Order of two Bloch levels at Γ in an orthorhombic lattice with space group Pmna

A particle in the infinite continuum has H = −∇² + V, with

V = −0.6 C₁ − C₂ + 0.3 C₃
C₁ = sin y sin z
C₂ = cos x cos y cos z
C₃ = cos 2x cos y

The coordinates are the phases bᵢ·r of the cell's reciprocal basis, so ∇² = ∂x² + 1.5∂y² + 2∂z², with energies in units of ħ²b₁²/2m. Reciprocal vectors G = (h, j, l) have integer entries, and |G|² = h² + 1.5j² + 2l².

At Bloch vector k = (0, 0, 0), sector A is odd under (x, y, z) → (−x, y, z), (x + π, −y, z + π) and (x + π, y, −z + π). Sector B is even under (−x, y, z), and odd under (−x + π, y, −z + π) and (−x + π, −y, z + π). Bound their lowest levels, E_A and E_B, and Δ = E_B − E_A.

Bounds are rounded outwards (lower ones down, upper ones up). Percentages and bounds on Δ come from the printed numbers.

Term by term V ≥ −(0.6×1 + 1×1 + 0.3×1) = −1.9, and subdividing the cell proves V ≥ v = −1.31.

Sector A has symmetrized waves of kinetic energy 1, 2.5, 4.5, …, of which eleven are needed.

function | kinetic energy t | mean square
f₁ = sin x | 1 | 1/2
f₂ = sin x cos y | 2.5 | 1/4
f₃ = sin x sin y sin z | 4.5 | 1/8
f₄ = sin x cos 2y | 7 | 1/4
f₅ = sin 2x cos y cos z | 7.5 | 1/8
f₆ = sin x sin 2y sin z | 9 | 1/8
f₇ = sin x cos 2z | 9 | 1/4
f₈ = sin 3x cos y | 10.5 | 1/4
f₉ = sin x cos 2y cos 2z | 15 | 1/8
f₁₀ = sin 3x sin 2y sin z | 17 | 1/8
f₁₁ = sin 2x sin 2y sin 2z | 18 | 1/8

C₁f₁ = f₃
C₂f₁ = (1/2) f₅
C₃f₁ = −(1/2) f₂ + (1/2) f₈
Vf₁ = −0.15 f₂ − 0.6 f₃ − 0.5 f₅ + 0.15 f₈
C₁f₃ = (1/4) f₁ − (1/4) f₄ − (1/4) f₇ + (1/4) f₉
C₂f₃ = (1/8) f₁₁
C₃f₃ = −(1/4) f₆ + (1/4) f₁₀
Vf₃ = −0.15 f₁ + 0.15 f₄ − 0.075 f₆ + 0.15 f₇ − 0.15 f₉ + 0.075 f₁₀ − 0.125 f₁₁

So f₁ has energy θ = 1, and squared couplings (after normalization) w₂ = 0.15²/2 = 0.01125, w₃ = 0.6²/4 = 0.09, w₅ = 0.5²/4 = 0.0625 and w₈ = 0.15²/2 = 0.01125. Orthogonal to f₁ and f₃, H ≥ t + v ≥ 2.5 − 1.31 = 1.19. So E = 0.9198 is a lower bound if the Schur complement of H − E on f₁ and f₃ is nonnegative. Each other function lowers that by at most the product of its couplings over t + v − E, which leaves 1/2 × [[a, b], [b, c]], with
a = 0.0802 − 0.01125/0.2702 − 0.0625/5.2702 − 0.01125/8.2702 ≥ 0.02534
c = 0.89505 − 0.01125/4.7702 − (81/6400)/6.7702 − 0.005625/12.7702 − (9/6400)/14.7702 − (1/256)/15.7702 ≥ 0.89003
b = −0.15
As a > 0 and ac ≥ b², E_A ≥ 0.9198. From above, f₁ + u f₃ has energy (1 − 0.3 u + 1.125 u²)/(1 + 0.25 u²), and u = 0.17 gives E_A ≤ 0.9745.

Sector B starts at t = 1, 2, 2.5, …, of which twelve are needed.

function | t | mean square
g₁ = cos x | 1 | 1/2
g₂ = cos x cos y | 2.5 | 1/4
g₃ = cos y cos z | 3.5 | 1/4
g₄ = cos x sin y sin z | 4.5 | 1/8
g₅ = cos 2x cos z | 6 | 1/4
g₆ = cos x cos 2y | 7 | 1/4
g₇ = cos 2x cos y cos z | 7.5 | 1/8
g₈ = cos x cos 2z | 9 | 1/4
g₉ = cos 3x cos y | 10.5 | 1/4
g₁₀ = cos 2x cos 2y cos z | 12 | 1/8
g₁₁ = sin 2y sin 2z | 14 | 1/4
g₁₂ = cos x cos 2y cos 2z | 15 | 1/8

C₁g₁ = g₄
C₂g₁ = (1/2) g₃ + (1/2) g₇
C₃g₁ = (1/2) g₂ + (1/2) g₉
Vg₁ = 0.15 g₂ − 0.5 g₃ − 0.6 g₄ − 0.5 g₇ + 0.15 g₉
C₁g₃ = (1/4) g₁₁
C₂g₃ = (1/4) g₁ + (1/4) g₆ + (1/4) g₈ + (1/4) g₁₂
C₃g₃ = (1/2) g₅ + (1/2) g₁₀
Vg₃ = −0.25 g₁ + 0.15 g₅ − 0.25 g₆ − 0.25 g₈ + 0.15 g₁₀ − 0.15 g₁₁ − 0.25 g₁₂

Here θ = 1, and w₂ = 0.15²/2 = 0.01125, w₃ = 0.5²/2 = 0.125, w₄ = 0.6²/4 = 0.09, w₇ = 0.5²/4 = 0.0625 and w₉ = 0.15²/2 = 0.01125. Keeping g₁ and g₃, with E = 0.689 below 2 − 1.31:
a = 0.311 − 0.01125/0.501 − 0.09/2.501 − 0.0625/5.501 − 0.01125/8.501 ≥ 0.2398
c = 1.4055 − 0.01125/4.001 − 0.03125/5.001 − 0.03125/7.001 − 0.005625/10.001 − 0.01125/12.001 − 0.015625/13.001 ≥ 1.3892
b = −0.25
As a > 0 and ac ≥ b², E_B ≥ 0.689. From above, g₁ + u g₃ has energy (1 − 0.5 u + 1.75 u²)/(1 + 0.5 u²), and u = 0.2 gives E_B ≤ 0.951.

So far −0.2855 ≤ Δ ≤ 0.0312, which leaves the order open. Now let P project on a sector's n functions of least kinetic energy, listed above or not. Ritz's upper bound ignores the rest. Schur's lower bound keeps the couplings to them, but lowers V to −1.31 among them. Aronszajn's lowers W = V + 1.31 ≥ 0 to WP(PWP)⁻¹PW, and also bounds the second level, which Temple's inequality needs.

sector | n | Ritz (upper) | Schur | Aronszajn | Temple | (upper − best lower)/splitting | time
A | 1 | 1.000 | 0.907 | 0.912 | 0.250 | 178% | 4 ms
A | 3 | 0.968 | 0.953 | 0.953 | 0.917 | 30% | 4 ms
A | 9 | 0.9577 | 0.9562 | 0.9562 | 0.9498 | 3.0% | 5 ms
A | 20 | 0.956427 | 0.956404 | 0.956404 | 0.956191 | 0.047% | 6 ms
A | 45 | 0.95640646 | 0.95640642 | 0.95640642 | 0.95640581 | 8.1×10⁻⁵% | 10 ms
B | 1 | 1.00 | 0.68 | 0.68 | no bound | 649% | 5 ms
B | 3 | 1.00 | 0.84 | 0.86 | 0.62 | 284% | 5 ms
B | 7 | 0.919 | 0.904 | 0.904 | 0.828 | 30% | 5 ms
B | 16 | 0.90735 | 0.90706 | 0.90707 | 0.90337 | 0.57% | 6 ms
B | 36 | 0.9070968 | 0.9070940 | 0.9070940 | 0.9070311 | 0.0057% | 8 ms
B | 80 | 0.90709415 | 0.90709414 | 0.90709414 | 0.90709409 | 2.0×10⁻⁵% | 18 ms

Hence −0.04931232 ≤ Δ ≤ −0.04931227, and B is lower. Among all the levels at this k (uncertified), E_A is band 3 and E_B is band 2.

First-order perturbation theory gives Δ = 0, missing the splitting. Second order gives 1 − 0.01125/1.5 − 0.09/3.5 − 0.0625/6.5 − 0.01125/9.5 ≈ 0.955986 for A, which is provably too low, by about 0.85% of |Δ|. For B it gives 1 − 0.01125/1.5 − 0.125/2.5 − 0.09/3.5 − 0.0625/6.5 − 0.01125/9.5 ≈ 0.905986, which is provably too low, by about 2.2% of |Δ|.

Against E_B ≈ 0.90709, at n = 7 the Ritz value, 0.91841, is 0.01132 too high and the Schur bound, 0.90462, is 0.00247 too low. The omitted part of the state has mean kinetic energy 7.9 and mean potential −0.1 (uncertified), where the bound assumes −1.31. Giving every omitted function the least of their kinetic energies, 7.5, makes the Schur bound 0.90343, which multiplies its error by 1.5. Using the floor −1.9 instead makes the Schur bound 0.90298, which multiplies its error by 1.7.